Extinction rate of a population with double branching and death by crowding

Each site of an infinite chain is empty (0) or holds a particle (1). Strings of adjacent sites change as follows:
1 → 0 at rate 1
010 → 111 at rate 1.5
111 → 101 at rate 0.5
Bound the gap α above the empty state: the supremum of the rates at which the mean particle number decays exponentially from every finite start.

Bounds are rounded outwards (lower ones down, upper ones up). The percentage width comes from the printed bounds.

Let [w] count the occurrences of a pattern w, with * for any site, and let a prime denote the expected rate of change. Empty sites can be eliminated, as in [10] = [1] − [11]. Then
[1]′ = 2[1] − 6[11] + 2.5[111]
[11]′ = 3[1] − 8[11] + 3[1*1] − [111] − 1.5[1*11] − 1.5[11*1] + 3[1111]
[111]′ = 1.5[1] − 3[11] + 3[1*1] − 5[111] − [1111] − 3[11*11] + 3[11111]

Lower bounds. These equations need not close. It is enough to find a combination F, at least a multiple of the particle number, with F′ ≤ −γF in every finite configuration; then α ≥ γ.
- F = [1] has F′ = 2[1] − 6[11] + 2.5[111]. On the configurations 1, 11, 101, 111, 1001, 1011, 1101, 1111, −F′/F is −2.00, 1.00, −2.00, 1.17, −2.00, 0, 0, 1.25. In general −F′ + 2F = 3.5[11] + 2.5[011] ≥ 0, which does not show decay.
- F = 20[1] − 11[11] = 9[1] + 11[01] has F′ = 7[1] − 32[11] − 33[1*1] + 61[111] + 16.5[1*11] + 16.5[11*1] − 33[1111]. On the configurations 1, 11, 101, 111, 1001, 1011, 1101, 1111, −F′/F is −0.35, 0.62, 0.48, 0.39, −0.35, 0.56, 0.56, 0.26. In general −F′ + 0.35F = 0.15[11] + 11.5[011] + 16.5[101] + 16.5[0011] + 16.5[0101] ≥ 0, which does not show decay.
- F = 30[1] − 27[11] + 11[111] = 14[1] + 5[01] + 11[010] has F′ = −4.5[1] + 3[11] − 48[1*1] + 47[111] + 40.5[1*11] + 40.5[11*1] − 92[1111] − 33[11*11] + 33[11111]. On the configurations 1, 11, 101, 111, 1001, 1011, 1101, 1111, −F′/F is 0.15, 0.18, 0.95, 0.18, 0.15, 0.29, 0.29, 0.36. In general −F′ − 0.15F = 0.725[11] + 7.5[0101] + 0.325[0110] + 7.5[1010] + 10.675[1111] + 33[01010] ≥ 0, so α ≥ 0.15.

Upper bounds. Ending the process once its particles span more than 3 sites only speeds the decay. The shapes 1, 11, 101, 111 then have the generator G = [[−2.5,0,0,1.5], [2,−2,0,0], [2,0,−5,0], [0,2,1.5,−3.5]]. The vector f = (44, 64, 20, 55) has −Gf = (27.5, 40, 12, 34.5) ≤ 0.628f, so α ≤ 0.628. Widths 2, 4, 6, 9, 12 with f optimized give 2.00, 0.428, 0.334, 0.3038, 0.2986 (the last in 3 s).

An F with F′ ≥ −γF likewise gives α ≤ γ. Linear programs over the patterns up to each length, verified in integers, give:
length | α ≥ | α ≤ | seconds
1 | fails (≈ −2.0) | 1.50 | 0.2
2 | fails (≈ −0.35) | 0.709 | 0.2
3 | 0.167 | 0.525 | 0.2
4 | 0.268 | 0.410 | 0.2
5 | 0.2912 | 0.351 | 0.3
6 | 0.2959 | 0.324 | 0.6
8 | 0.2973 | 0.3046 | 10

So 0.2973 ≤ α ≤ 0.2986, a width of 0.44% of the upper bound. Of the lengths tried, 3 is the first to prove exponential extinction.